A gap by homotopy, when a simple bound is too crude: two lone pairs and one unpaired electron of the chloromethyl radical

The chloromethyl radical (CH₂Cl, SMILES [CH2]Cl). We keep 5 electrons in 6 localized ROHF/cc-pVDZ orbitals of the doublet, and freeze the other 20. Filled in the mean field: 1 = s(Cl), 2 = p(Cl). Half filled: 3 = p(C). Empty: 4 = outer π(C–Cl), 5 = outer d(Cl), 6 = outer π′(C–Cl). Outer orbitals lie beyond the valence shells.
H = Σ h_pq E_pq + ½ Σ (pq|rs) (E_pq E_rs − δ_qr E_ps), where E_pq = a†_p↑ a_q↑ + a†_p↓ a_q↓. It is defined by these rounded integrals, in millihartree, with h_pq = h_qp and (pq|rs) = (qp|rs) = (rs|pq). Any others are small, and are set to zero.
h11 = −2718, h22 = −2196, h33 = −1483, h44 = −1075, h55 = −1257, h66 = −1257, h15 = −94, h23 = 111, h24 = 306, h26 = −35, h34 = −93, h36 = −181, h46 = −50
(11|11) = 624, (11|22) = 499, (11|33) = 269, (11|44) = 421, (11|55) = 537, (11|66) = 496, (22|22) = 502, (22|33) = 312, (22|44) = 412, (22|55) = 514, (22|66) = 480, (33|33) = 518, (33|44) = 295, (33|55) = 296, (33|66) = 339, (44|44) = 369, (44|55) = 415, (44|66) = 392, (55|55) = 557, (55|66) = 487, (66|66) = 509
(12|12) = 92, (13|13) = 14, (14|14) = 32, (15|15) = 55, (16|16) = 51, (23|23) = 40, (24|24) = 64, (25|25) = 93, (26|26) = 75, (34|34) = 25, (35|35) = 10, (36|36) = 26, (45|45) = 33, (46|46) = 20, (56|56) = 19
(11|15) = 33, (11|23) = −79, (11|24) = −117, (11|26) = −39, (11|34) = 39, (11|36) = 65, (11|46) = 55, (22|15) = 67, (22|23) = −52, (22|24) = −92, (22|26) = 26, (22|34) = 26, (22|36) = 45, (22|46) = 24, (33|15) = 13, (33|23) = 65, (33|24) = −32, (33|26) = 38, (33|34) = −50, (33|36) = −19, (33|46) = −3, (44|15) = 44, (44|23) = −34, (44|24) = −60, (44|26) = 5, (44|34) = 14, (44|36) = 32, (44|46) = 21, (55|15) = 62, (55|23) = −65, (55|24) = −106, (55|26) = 12, (55|34) = 31, (55|36) = 50, (55|46) = 31, (66|15) = 45, (66|23) = −36, (66|24) = −90, (66|26) = 30, (66|34) = 19, (66|36) = 45, (66|46) = 26
(12|13) = −34, (12|14) = −41, (12|16) = −41, (12|25) = 80, (12|35) = −25, (12|45) = −46, (12|56) = −11, (13|14) = 15, (13|16) = 19, (13|25) = −29, (13|35) = 8, (13|45) = 17, (13|56) = 6, (14|16) = 22, (14|25) = −37, (14|35) = 13, (14|45) = 27, (14|56) = 10, (15|23) = −17, (15|24) = −28, (15|34) = 12, (15|36) = 7, (15|46) = 8, (16|25) = −24, (16|35) = 10, (16|45) = 20, (16|56) = 19, (23|24) = 22, (23|26) = 20, (23|34) = −22, (23|36) = −19, (23|46) = −13, (24|26) = 2, (24|34) = −14, (24|36) = −14, (24|46) = −15, (25|35) = −28, (25|45) = −47, (25|56) = −6, (26|34) = −7, (26|36) = −11, (26|46) = −27, (34|36) = 7, (34|46) = 8, (35|45) = 15, (35|56) = 5, (36|46) = 12, (45|56) = 8

The aim is a proved window on the lowest doublet level of one symmetry, starting from an operator below H whose levels can be written down. The exact low levels and their states were computed first, by diagonalization. No proof relies on them, but they were used to pose the problem, and help to choose the symmetry, where to start, which bounds to try or keep and when to stop. A ket such as |2udu00⟩ is the normalized, spin-adapted configuration with those occupations n1, n2, …, where u and d are single electrons that raise and lower the running spin by ½ (Condon–Shortley phases, creators in orbital order). Numbers are shown rounded, so 0.00 need not be exactly zero, and bounds are rounded outwards. Any number whose inputs aren't all shown comes from unrounded values, and a list of the lowest or largest may stop within a tie.

Setting up
Every term of H conserves the parity of n1 + n5. E₁ ≤ E₂ ≤ … are the levels of H on the 108 doublet configurations of 5 electrons with n1 + n5 even.
Measure energies from ⟨22u000|H|22u000⟩ = 2h11 + 2h22 + h33 + (11|11) + (22|22) + 4(11|22) + 2(11|33) + 2(22|33) − 2(12|12) − (13|13) − (23|23) = −2·2718 − 2·2196 − 1483 + 624 + 502 + 4·499 + 2·269 + 2·312 − 2·92 − 14 − 40 = −7265. The mean field of |22u000⟩, F_pq = h_pq + Σ_r n_r [(pq|rr) − ½(pr|rq)], has F11 = −926, F22 = −496, F33 = −116, F44 = 777.5, F55 = 988, F66 = 895, F23 = −32.5, F34 = −25, F36 = −9.5 and F46 = 77.5, with the rest at most 2 in size.
The lowest diagonal energies:
  |22u000⟩ at 0
  ⟨2u2000|H|2u2000⟩ = F33 − F22 + ½(33|33) − (22|33) + ½(23|23) = −116 + 496 + ½·518 − 312 + ½·40 = 347 (p(Cl) → p(C))
  ⟨220u00|H|220u00⟩ = F44 − F33 + ½(33|33) − (33|44) + ½(34|34) = 777.5 + 116 + ½·518 − 295 + ½·25 = 870 (p(C) → outer π(C–Cl))
  |22000u⟩ at 944, |2udu00⟩ at 953.5, |2uud00⟩ at 962.5

A trial state for E₁
Let ψ be the normalized lowest state in a trial space of selected configurations, with the mean μ (an upper bound), the residual r = (H − μ)ψ and the variance σ² = |r|². Select |22u000⟩. Then μ = 0.0 and σ² = 38800. Adding a configuration f, with residual r and Δ = H_ff − μ, should lower μ by the second-order gain √(Δ²/4 + r²) − Δ/2 ≈ r²/Δ. Each addition cancels its share of σ², but brings new residuals.
Candidates to add:
  |2udu00⟩: r = −23.3, Δ = 953.5, gain 0.57, share 1%
  |20u200⟩ (p(Cl)² → outer π(C–Cl)²): r = 64, Δ = 1898, gain 2.2, share 11%
  |20u020⟩ (p(Cl)² → outer d(Cl)²): r = 93, Δ = 2157, gain 4.0, share 22%
  |20u002⟩ (p(Cl)² → outer π′(C–Cl)²): r = 75, Δ = 2023, gain 2.8, share 14.5%
  |uduud0⟩ (s(Cl) p(Cl) → outer π(C–Cl) outer d(Cl)): r = 56, Δ = 2445.5, gain 1.3, share 8%
  |02u020⟩: r = 55, Δ = 2971, gain 1.0, share 8%
  |02u002⟩: r = 51, Δ = 2893, gain 0.90, share 7%
Add all but |2udu00⟩ and |02u002⟩, the best five of these for μ. Then μ = −11.096 and σ² = 14400. If the first level is E and the second is at least β > μ, then ⟨(H − E)(H − β)⟩ ≥ 0 gives Temple's bound E ≥ μ − σ²/(β − μ), whose last term is the loss.

Dropping every square
For any occupations ν, put ρ_pp = n_p − ν_p and, for p < q, ρ_pq = E_pq + E_qp. With a and b running over these pairs, H = c + Σ u_a ρ_a + W, where W = ½ Σ (a|b) ρ_a ρ_b and u_pq = h_pq + Σ_r [ν_r (pq|rr) − ½(pr|rq)]. Any part of W with a positive definite matrix is a sum of squares and can be dropped, as in Onsager's argument.
Take ν from |22u000⟩, so that u_pq = F_pq + ½ Σ_r (ν_r − 1)(pr|rq):
  u11 = −926 + ½(624 + 92 − 32 − 55 − 51) = −637
  u22 = −496 + ½(92 + 502 − 64 − 93 − 75) = −315
  u33 = −116 + ½(14 + 40 − 25 − 10 − 26) = −119.5
  u44 = 777.5 + ½(32 + 64 − 369 − 33 − 20) = 614.5
  u55 = 988 + ½(55 + 93 − 33 − 557 − 19) = 757.5
  u66 = 895 + ½(51 + 75 − 20 − 19 − 509) = 684
  u15 = 4.5, u23 = −49, u24 = 0.5, u26 = −10.5, u34 = −27, u36 = −19, u46 = 62
There W has the mean ½ Σ (pq|pq)⟨ρ_pq²⟩ = ½·14 + 32 + 55 + 51 + ½·40 + 64 + 93 + 75 + ½·25 + ½·10 + ½·26 = 427.5, so c = −427.5. The rounded matrix (a|b) is positive definite, by an exact check, once 0.5 is added to each (pq|pq) with p < q. As ρ_pq² ≤ 4, this shows that W ≥ −½·0.5·4·15 = −15. That leaves the one-electron operator 1581 + Σ u_pq E_pq. Rotating the orbitals within each symmetry to diagonalize u turns its diagonal into −637.0, −326.8, −109.1, 578.5, 757.5 and 721.4. The lowest fillings in this sector:
  221000, one doublet: 1581 − 2·637.0 − 2·326.83 − 109.1 = −455.8
  212000, one doublet: −455.8 + 326.8 − 109.1 = −238.1
  220100, one doublet: −455.8 + 109.1 + 578.5 = 231.8
  220001, one doublet: −455.8 + 109.11 + 721.45 = 374.8
  211100, two doublets: −455.8 + 326.8 + 578.5 = 449.5
So E₁ ≥ −456, E₂ ≥ −239, E₃ ≥ 231 and E₄ ≥ 374. With β = −239, which isn't above μ, there's no bound yet.

Putting the squares back gradually
Call that one-electron operator B. As V = H − B ≥ 0, every level of H(s) = B + sV rises with s. So start from a level of B that is high enough, and raise s, so that the level below rises towards it. A lower bound on that level there holds for all larger s, which leaves one level fewer to follow (Goerisch's and Plum's homotopy).
The eigenvalues θ₁ ≤ θ₂ ≤ … of H in a trial space of selected configurations (Ritz values) bound the levels from above. Their unit vectors φ_k, with the largest coefficient positive, have residuals r_k = (H − θ_k)φ_k outside that space. Lehmann's bound is Temple's for m states at once. If level m + 1 is at least β > θ_m, then levels 1 to m are at least the eigenvalues, in order, of the matrix L_kl = θ_k δ_kl − r_k·r_l/√((β − θ_k)(β − θ_l)). For every s, select the 88 configurations with at most three electrons moved from |22u000⟩. Each bound is L's top eigenvalue. At each stage, scan all the remaining s up to 1, in steps of 0.02, and take the one with the highest bound plus 15s, which favours long steps. The rows show that s, up to two others near it and the one nearest the estimate. The homotopy was run from each of B's levels 3 to 8, in each of three trial spaces. The run below was picked, among those of at most four stages that raise s at least twice, for a wide gap at a low cost.
At s = 0, θ₃ = 232 belongs to 0.81|220u00⟩ − 0.48|22000u⟩ + …, in which ⟨V⟩ = 527. So it should reach β = 374 near s = 142/527 = 0.27. From the scan:
  s = 0.14: θ₃ = 304.6, L33 = 304.6 − 0.235/69.4 = 304.6, level 3 ≥ 304
  s = 0.2: θ₃ = 335.3, L33 = 335.3 − 0.503/38.7 = 335.3, level 3 ≥ 335
  s = 0.26: θ₃ = 365.6, L33 = 365.56 − 1.18/8.44 = 365.4, level 3 ≥ 365
Take s = 0.26, so E₃ ≥ 365.
At s = 0.26, θ₂ = −94 belongs to 0.98|2u2000⟩ + 0.16|22u000⟩ + …, in which ⟨V⟩ = 551. So it should reach β = 365 near s = 0.26 + 459/551 = 1.09. From the scan:
  s = 0.88: θ₂ = 239.1, L22 = 239.1 − 108/126 = 238.2, level 2 ≥ 238
  s = 0.94: θ₂ = 270.3, L22 = 270.3 − 135/94.7 = 268.9, level 2 ≥ 268
  s = 1: θ₂ = 301.3, L22 = 301.25 − 167/63.75 = 298.6, level 2 ≥ 298
Take s = 1, so E₂ ≥ 298.

Closing the window on E₁
With β = 298, E₁ ≥ −11.096 − 14400/309 = −58. From here, aim for a window of at most 2 on E₁.

Improving the trial state for E₁
The largest |r| are 47 on |02u002⟩, 35 on |ududu0⟩ and 33 on |ud20u0⟩. Totals above each cut:
  above 20: 12 configurations, gain 5.3, share 74%
  above 10: 27 configurations, gain 6.8, share 96%
  above 5: 34 configurations, gain 7.0, share 99.3%
  above 1: 54 configurations, gain 7.1, share 99.93%
This step's goal is to bring the window on E₁ below 1.8. Of the cuts on |r| that were tried (30, 20, 10 and 5), take the highest that meets the goal. Add all above 10, and then any whose new residuals are above it, which takes the trial space from six to 35 configurations. Then μ = −17.93 and σ² = 466. So E₁ ≥ −17.929 − 466/316 = −19.41.

Result
So E₁ lies in [−19.41, −17.92], a window of 1.49. Diagonalization gives E₁ = −18.187 and E₂ = 301 (computed).

A second case: 4 electrons in a singlet, with the same Hamiltonian

The aim is a proved window on the lowest singlet level of one symmetry, starting from an operator below H whose levels can be written down. Again the exact levels and states were used to pose the problem, and help to choose the symmetry, where to start, which bounds to try or keep and when to stop.

Setting up
Every term of H conserves the parity of n1 + n5. E₁ ≤ E₂ ≤ … are the levels of H on the 57 singlet configurations of 4 electrons with n1 + n5 even.
Measure energies from ⟨220000|H|220000⟩ = 2h11 + 2h22 + (11|11) + (22|22) + 4(11|22) − 2(12|12) = −2·2718 − 2·2196 + 624 + 502 + 4·499 − 2·92 = −6890. The mean field of |220000⟩ has F11 = −1188, F22 = −788, F33 = −375, F44 = 495, F55 = 697, F66 = 569, F23 = −65, F24 = 21, F26 = −46 and F46 = 84, with the rest at most 7 in size.
The lowest diagonal energies:
  |220000⟩ at 0
  ⟨2ud000|H|2ud000⟩ = F33 − F22 − (22|33) + 2(23|23) = −375 + 788 − 312 + 2·40 = 181 (p(Cl) → p(C))
  ⟨202000|H|202000⟩ = 2F33 − 2F22 + (22|22) + (33|33) − 4(22|33) + 2(23|23) = −2·375 + 2·788 + 502 + 518 − 4·312 + 2·40 = 678 (p(Cl)² → p(C)²)
  ⟨2u0d00|H|2u0d00⟩ = F44 − F22 − (22|44) + 2(24|24) = 495 + 788 − 412 + 2·64 = 999 (p(Cl) → outer π(C–Cl))

A trial state for E₁
Select |220000⟩. Then μ = 0.0 and σ² = 53700.
Candidates to add:
  |2ud000⟩: r = −91.9, Δ = 181, gain 38.5, share 16%
  |2u000d⟩: r = −65, Δ = 1027, gain 4.1, share 8%
  |202000⟩: r = 40, Δ = 678, gain 2.4, share 3%
  |200200⟩: r = 64, Δ = 1917, gain 2.1, share 8%
  |200020⟩ (p(Cl)² → outer d(Cl)²): r = 93, Δ = 2159, gain 4.0, share 16%
  |200002⟩ (p(Cl)² → outer π′(C–Cl)²): r = 75, Δ = 1955, gain 2.9, share 10%
  |ud0ud0⟩: r = 65, Δ = 2445, gain 1.7, share 8%
Add all but |200200⟩ and |ud0ud0⟩, the best five of these for μ. Then μ = −51.4 and σ² = 31600. Choosing by share gives μ = −47.3, σ² = 31100.

Dropping every square
Take ν from |220000⟩, so that u_pq = F_pq + ½ Σ_r (ν_r − 1)(pr|rq):
  u11 = −1188 + ½(624 + 92 − 14 − 32 − 55 − 51) = −906
  u22 = −788 + ½(92 + 502 − 40 − 64 − 93 − 75) = −627
  u33 = −375 + ½(14 + 40 − 518 − 25 − 10 − 26) = −637.5
  u44 = 495 + ½(32 + 64 − 25 − 369 − 33 − 20) = 319.5
  u55 = 697 + ½(55 + 93 − 10 − 33 − 557 − 19) = 461.5
  u66 = 569 + ½(51 + 75 − 26 − 20 − 19 − 509) = 345
  u23 = −65 + ½(−34 − 52 − 65 + 14 + 28 + 11) = −114
  u34 = 0 + ½(15 + 22 + 50 − 14 − 15 − 12) = 23
  u15 = −8.5, u24 = 32.5, u26 = −48.5, u46 = 65
There W has the mean ½ Σ (pq|pq)⟨ρ_pq²⟩ = 14 + 32 + 55 + 51 + 40 + 64 + 93 + 75 = 424, so c = −424. The rounded matrix (a|b) is positive definite, by an exact check, once 0.5 is added to each (pq|pq) with p < q. As ρ_pq² ≤ 4, this shows that W ≥ −½·0.5·4·15 = −15. That leaves the one-electron operator 2627 + Σ u_pq E_pq. Rotating the orbitals within each symmetry to diagonalize u turns its diagonal into −906.1, −519.7, −749.0, 269.6, 461.6 and 399.0. The lowest fillings in this sector:
  202000, one singlet: 2627 − 2·906.05 − 2·749.0 = −683.1
  211000, one singlet: −683.1 − 519.7 + 749.0 = −453.8
  220000, one singlet: −683.1 − 2·519.66 + 2·749.0 = −224.4
  022000, one singlet: −683.1 + 2·906.1 − 2·519.7 = 89.7
  201100, one singlet: −683.1 + 749.0 + 269.6 = 335.5
  201001, one singlet: −683.1 + 749.0 + 399.0 = 464.9
So E₁ ≥ −684, E₂ ≥ −454, E₄ ≥ 89 and E₅ ≥ 335. With β = −454, which isn't above μ, there's no bound yet.

Putting the squares back gradually
For every s, select the 45 configurations with at most three electrons moved from |220000⟩. The homotopy was run from each of B's levels 3 to 8, in each of two trial spaces. The run below was picked, among those of at most four stages that raise s at least twice, for a wide gap at a low cost. A run with more stages reached β = 187 (computed).
At s = 0, θ₄ = 90 belongs to 1.00|022000⟩ + 0.07|0u200d⟩ + …, in which ⟨V⟩ = 1644. So it should reach β = 335 near s = 245/1644 = 0.15. From the scan:
  s = 0.06: θ₄ = 187.8, L44 = 187.78 − 65.8/147 = 187.3, level 4 ≥ 187
  s = 0.14: θ₄ = 316.6, L44 = 316.6 − 330/18.4 = 298.7, level 4 ≥ 298
  s = 0.16: θ₄ = 348.5, too far
Take s = 0.14, so E₄ ≥ 298.
At s = 0.14, θ₃ = −150 belongs to 0.67|2ud000⟩ − 0.59|202000⟩ + …, in which ⟨V⟩ = 556. So it should reach β = 298 near s = 0.14 + 448/556 = 0.95. From the scan:
  s = 0.56: θ₃ = 166.8, L33 = 166.81 − 1947/131.2 = 151.97, level 3 ≥ 151
  s = 0.64: θ₃ = 246.1, L33 = 246.1 − 2533/51.9 = 197.3, level 3 ≥ 197
  s = 0.68: θ₃ = 286.6, L33 = 286.594 − 2824/11.406 = 39.0, the other entries lift the top eigenvalue to 39.4, level 3 ≥ 39
  s = 0.94: θ₃ = 551.4, too far
Take s = 0.64, so E₃ ≥ 197.
At s = 0.64, θ₂ = 13 belongs to 0.84|2ud000⟩ − 0.52|220000⟩ + …, in which ⟨V⟩ = 536. So it should reach β = 197 near s = 0.64 + 184/536 = 0.98. From the scan:
  s = 0.94: θ₂ = 163.2, L22 = 163.2 − 331/33.8 = 153.4, level 2 ≥ 153
  s = 0.96: θ₂ = 172.8, L22 = 172.77 − 371/24.2 = 157.4, level 2 ≥ 157
  s = 0.98: θ₂ = 182.3, L22 = 182.34 − 414.8/14.66 = 154.05, level 2 ≥ 154
  s = 1: θ₂ = 191.9, L22 = 191.887 − 461.4/5.113 = 101.65, level 2 ≥ 101
Take s = 0.96, so E₂ ≥ 157.

Closing the window on E₁
With β = 157, E₁ ≥ −51.4 − 31600/208 = −204. From here, aim for a window of at most 10 on E₁.

Improving the trial state for E₁
The largest |r| are 81 on |udu0d0⟩, 58 on |20ud00⟩ and 54 on |ud0ud0⟩. Totals above each cut:
  above 30: 11 configurations, gain 14, share 85%
  above 20: 16 configurations, gain 16, share 94%
  above 10: 23 configurations, gain 16, share 99%
  above 3: 32 configurations, gain 17, share 99.9%
This step's goal is to bring the window on E₁ below 9.2. Of the cuts on |r| that were tried (50, 30, 20 and 10), take the highest that meets the goal. Add all above 20, and then any whose new residuals are above it, which takes the trial space from six to 24 configurations. Then μ = −68.3 and σ² = 1560. So E₁ ≥ −68.27 − 1560/225 = −75.3.

Result
So E₁ lies in [−75.3, −68.2], a window of 7.1. Diagonalization gives E₁ = −68.88 and E₂ = 192 (computed).